Ground-state bootstrap of two coupled Kerr oscillators with one-photon driving

Bosonic modes a and b have, with no cut-off on the number of quanta,
  H = a†²a² − a†a − (a† + a) + b†²b² − 2b†b − 0.25a†b†ab − (a†b + b†a).
Bound its lowest eigenvalue E₀ on both sides.

Bounds, including derived ones, are rounded outwards (lower ones down, upper ones up). Widths and growth factors come from the printed numbers.

Means are taken in a ground state, averaged over complex conjugation, so they are real. The equations of motion are
  [a, H] = 2a†a² − 0.25b†ab − a − b − 1
  [b, H] = −0.25a†ab + 2b†b² − a − 2b
Stationarity, ⟨[O, H]⟩ = 0, gives
  O = a: 2⟨a†a²⟩ − 0.25⟨b†ab⟩ − ⟨a⟩ − ⟨b⟩ − 1 = 0
  O = b: −0.25⟨a†ab⟩ + 2⟨b†b²⟩ − ⟨a⟩ − 2⟨b⟩ = 0
  O = a²: 4⟨a†a³⟩ − 0.5⟨b†a²b⟩ − 2⟨ab⟩ − 2⟨a⟩ = 0
  O = a†b: −2.25⟨a†b†a²⟩ + 2.25⟨b†²ab⟩ − ⟨a†a⟩ − ⟨b†a⟩ + ⟨b†b⟩ + ⟨b⟩ = 0
  O = ab: 1.75⟨a†a²b⟩ + 1.75⟨b†ab²⟩ − ⟨a²⟩ − 3.25⟨ab⟩ − ⟨b²⟩ − ⟨b⟩ = 0
No operator lowers the ground energy, so ⟨O†[H, O]⟩ ≥ 0:
  O = a: −2⟨a†²a²⟩ + 0.25⟨a†b†ab⟩ + ⟨a†a⟩ + ⟨b†a⟩ + ⟨a⟩ ≥ 0
  O = a†: 2⟨a†²a²⟩ − 0.25⟨a†b†ab⟩ + 3⟨a†a⟩ − ⟨b†a⟩ − 0.25⟨b†b⟩ − ⟨a⟩ − 1 ≥ 0
  O = b: 0.25⟨a†b†ab⟩ − 2⟨b†²b²⟩ + ⟨b†a⟩ + 2⟨b†b⟩ ≥ 0
  O = b†: −0.25⟨a†b†ab⟩ + 2⟨b†²b²⟩ − 0.25⟨a†a⟩ − ⟨b†a⟩ + 2⟨b†b⟩ − 2 ≥ 0
  O = a†a: ⟨b†a⟩ + ⟨a⟩ ≥ 0
  O = a†b: 2.25⟨a†²b†a²b⟩ − 2.25⟨a†b†²ab²⟩ + ⟨a†b†a²⟩ + 5.5⟨a†b†ab⟩ − ⟨b†²ab⟩ − 2.25⟨b†²b²⟩ − ⟨b†ab⟩ + ⟨b†a⟩ + ⟨b†b⟩ ≥ 0

For a short certificate, H equals −8.3 + v†Gv, where the positive pivots of G's Gaussian elimination show that it is a sum of squares:
  v = (b†b, a†a, b, a, b†, a†, 1), G = [1, −0.125, 0.304, −0.257, −0.304, 0.257, −1.91; −0.125, 1, −0.261, 0.453, 0.261, −0.453, −1.69; 0.304, −0.261, 0.628, −0.776, 0, −0.002, 0.108; −0.257, 0.453, −0.776, 1.053, 0.002, 0, −0.745; −0.304, 0.261, 0, 0.002, 0.192, −0.224, 0.196; 0.257, −0.453, −0.002, 0, −0.224, 0.327, 0.198; −1.91, −1.69, 0.108, −0.745, 0.196, 0.198, 7.781], pivots ≈ 1.0, 0.98, 0.49, 0.059, 0.0063, 0.0036, 0.036
So E₀ ≥ −8.3.

By themselves, squares O†O with O above degree 2 add nothing, since their leading terms can't cancel. They count in the rows that impose both ⟨O†O⟩ ≥ 0 and ⟨O†[H, O]⟩ ≥ 0. The table has the least and greatest ⟨H⟩ that the constraints allow, for all O up to a degree, from exactly checked semidefinite duals. The width between them is relative to 1.78, the best upper bound's gain over the best coherent state, whose energy is about −6.059.

constraints | free moments | lower | upper | width | seconds
squares only | 37 | −7.871 | none | — | 0.04
both, degree 2 | 51 | −7.869 | −4.43 | 1.9 | 0.1
both, degree 3 | 120 | −7.84385 | −7.784 | 0.034 | 2
both, degree 4 | 228 | −7.84356777 | −7.8435594 | 4.7×10⁻⁶ | 26

A trial state with 30 oscillator states a mode gives E₀ ≤ −7.84356776. With constraints left out at degree 3, each bound's distance from the opposite end of the best interval, [−7.84356777, −7.84356776], grows by the factor in brackets:

restriction | lower | upper
O above degree 2 only annihilates | −7.862 (×65) | −4.97 (×48)
O above degree 2 has at most one creation operator | −7.8522 (×31) | −5.91 (×32)
no O above degree 2 mixes modes | −7.8492 (×20) | −6.87 (×16)
⟨O†[H, O]⟩ ≥ 0 only to degree 2, stationarity kept | −7.8473 (×13) | −6.06 (×30)
⟨O†O⟩ only to degree 2 | −7.860 (×58) | −7.39 (×7.6)

With ⟨H⟩ at most the trial state's energy, the constraints bound other means, beside uncertified values.

mean of | certified at degree 3 | an optimum with squares only
a†a | [1.94697, 1.94793] | 1.95
b†b | [2.1164, 2.1184] | 2.12
a†²a² | [2.5810, 2.5839] | 2.56
a† + a | [2.5300, 2.5317] | 2.51
a†² + a² | [2.2630, 2.2651] | 2.20
a†b + b†a | [3.6558, 3.6599] | 3.65
a†b† + ab | [2.5913, 2.5960] | 2.50
a†b†ab | [3.8786, 3.8833] | 3.89

The best coherent state, rounded to a = 1.3 and b = 1.3, gives E₀ ≤ −6.051. On the Fock states |1, 2⟩, |1, 3⟩, |2, 2⟩, |2, 3⟩, |3, 2⟩,
  H = [−3.5, 0, −√2, 0, 0; 0, −1.75, −√6, −√2, 0; −√2, −√6, −3, 0, −√3; 0, −√2, 0, −1.5, −3; 0, 0, −√3, −3, −0.5],
and the vector (0.49, 0.7, 1, 0.55, 0.58) gives E₀ ≤ −6.3. The ratio ⟨a†²a²⟩/⟨a†a⟩² is in [0.6802, 0.6817], so the number distribution is narrower than Poisson's. The variance of a + a† is in [0.747, 0.761], below the vacuum's 1. The covariance of a†a and b†b is negative, in [−0.248, −0.237].